Flux 0 or π in the Hubbard model on the orthogonal-dimer chain

Spin-½ electrons move on an infinite one-dimensional lattice with sites A, B, C and D in each cell. Each cell's bonds, with the far end's cell offset in brackets, are of three types:
  α (sides): A–B, A–C, B–D, C–D, with t = 1
  β (dimers): B–C, with t = 0.7
  γ (dimers): D–A(1), with t = 0.7
Each site has three bonds.

  H = −Σ_bonds t T_ij + Σ_sites U d_i,

with T_ij = Σ_σ (c†_iσ c_jσ + h.c.), n_i = n_i↑ + n_i↓ and d_i = n_i↑ n_i↓. Here U = 1. In a second model t has the opposite sign on B–C, in every cell. Which has the lower ground-state energy per site e, at n = 1/4, 1/2, 1, 5/4 and 3/2 electrons per site?

Bounds are rounded outwards (lower ones down, upper ones up), and a tiny safety margin can shift even round values. Gaps come from the printed numbers.

Only the product of signs around a ring matters. The mean diagonal element of the k-th power of the matrix −t_ij sums closed walks of k steps. For k = 2 to 5 it is 2.49, −2.1, 12.1601 and −17.43 in the first model, and 2.49, 2.1, 12.1601 and 17.43 in the second, so rings of three sites tell them apart.

Lower bounds come from Anderson's argument. In a symmetry-averaged state equivalent terms have equal means, so one cell of H − μ Σ n_i has the same mean as any cluster operator h with the same total coefficient for each type of term. That mean is at least the lowest level of h over all particle numbers. The equivalent sites are A ~ D and B ~ C. In the second model the symmetries may change signs of c, so within a type a hopping on a reversed bond counts with a minus sign. The coefficients are optimized on the sites B0 C0 D0 A1, and then on A0 B0 C0 D0 A1 B1 C1 D1, there with T_ij and S_i·S_j allowed on further pairs (S_i the spin at i), in 3 s a point. Sites are named by position, so B1 is site B of cell 1. Upper bounds are from matrix-product states of bond dimension up to 56. The gap between the two is given relative to the energy that the upper bound gains over uncorrelated sites, filled at random so as to minimize just the on-site terms.

For the first model at n = 1, with sites numbered from 1 as listed, the coefficients on four sites, at μ = 0.99, round to
  h = −4(T_13 + T_23)/2 − 0.7 T_12 − 0.7 T_34 + 2.04 d_3 − 0.04 d_4 + 2(d_1 + d_2)/2 − 2.08 n_3 + 0.1 n_4 − 1.98(n_1 + n_2)/2.
With 0, 1, 2, … electrons the lowest levels are about 0.00, −4.77, −8.95, −9.004, −9.009, −9.010, −8.51, −6.51, −3.92. The proved minimum gives e ≥ [−9.0100 + 0.99 × 4]/4 = −1.2625. A separate certificate, not shown, has less rounded coefficients, and its own minimum over all particle numbers gives −1.2621.

For the second, the coefficients on four sites, at μ = 0.01, round to
  h = −4(T_13 + T_23)/2 + 0.7 T_12 − 0.7 T_34 + 2.04 d_3 − 0.04 d_4 + 2(d_1 + d_2)/2 + 0.04 n_3 − 0.06 n_4 − 0.02(n_1 + n_2)/2.
The levels are about 0.00, −2.59, −4.59, −5.090, −5.089, −5.084, −5.03, −0.85, 3.92. The proved minimum gives e ≥ [−5.0900 + 0.01 × 4]/4 = −1.2625. A separate certificate with less rounded coefficients gives −1.2621.

The table's other lower bounds, including all those on 8 sites, come from separate certificates that are not shown. Unless stated otherwise, what follows uses the better lower bound in each row.
n | model | lower bound, 4 sites | lower bound, 8 sites | upper bound | uncorrelated sites | gap
1/4 | first | −0.6751 | −0.6624 | −0.6421 | 0 | 3.2%
1/4 | second | −0.5298 | −0.5160 | −0.4923 | 0 | 4.8%
1/2 | first | −1.2937 | −1.1762 | −1.1625 | 0 | 1.2%
1/2 | second | −0.9990 | −0.8625 | −0.8359 | 0 | 3.2%
1 | first | −1.2621 | −1.0230 | −0.9946 | 0 | 2.9%
1 | second | −1.2621 | −1.0230 | −0.9946 | 0 | 2.9%
5/4 | first | −0.9175 | −0.7462 | −0.7163 | 0.2500 | 3.1%
5/4 | second | −1.2490 | −0.9952 | −0.9512 | 0.2500 | 3.7%
3/2 | first | −0.4990 | −0.3625 | −0.3359 | 0.5000 | 3.2%
3/2 | second | −0.7937 | −0.6762 | −0.6625 | 0.5000 | 1.2%

The second energy minus the first lies, at
  n = 1/4: between −0.5160 + 0.6421 = 0.1261 and −0.4923 + 0.6624 = 0.1701, so the first model is lower.
  n = 1/2: between −0.8625 + 1.1625 = 0.3 and −0.8359 + 1.1762 = 0.3403, so the first model is lower.
  n = 1: between −1.0230 + 0.9946 = −0.0284 and −0.9946 + 1.0230 = 0.0284, so these bounds do not decide. The energies are in fact equal: up to signs of c the second model reverses every t, and so does particle–hole conjugation.
  n = 5/4: between −0.9952 + 0.7163 = −0.2789 and −0.9512 + 0.7462 = −0.205, so the second model is lower.
  n = 3/2: between −0.6762 + 0.3359 = −0.3403 and −0.6625 + 0.3625 = −0.3, so the second model is lower.
The 4-site bounds already decide n = 1/4, 1/2, 5/4 and 3/2. By continuity the two energies cross between n = 1/2 and 5/4.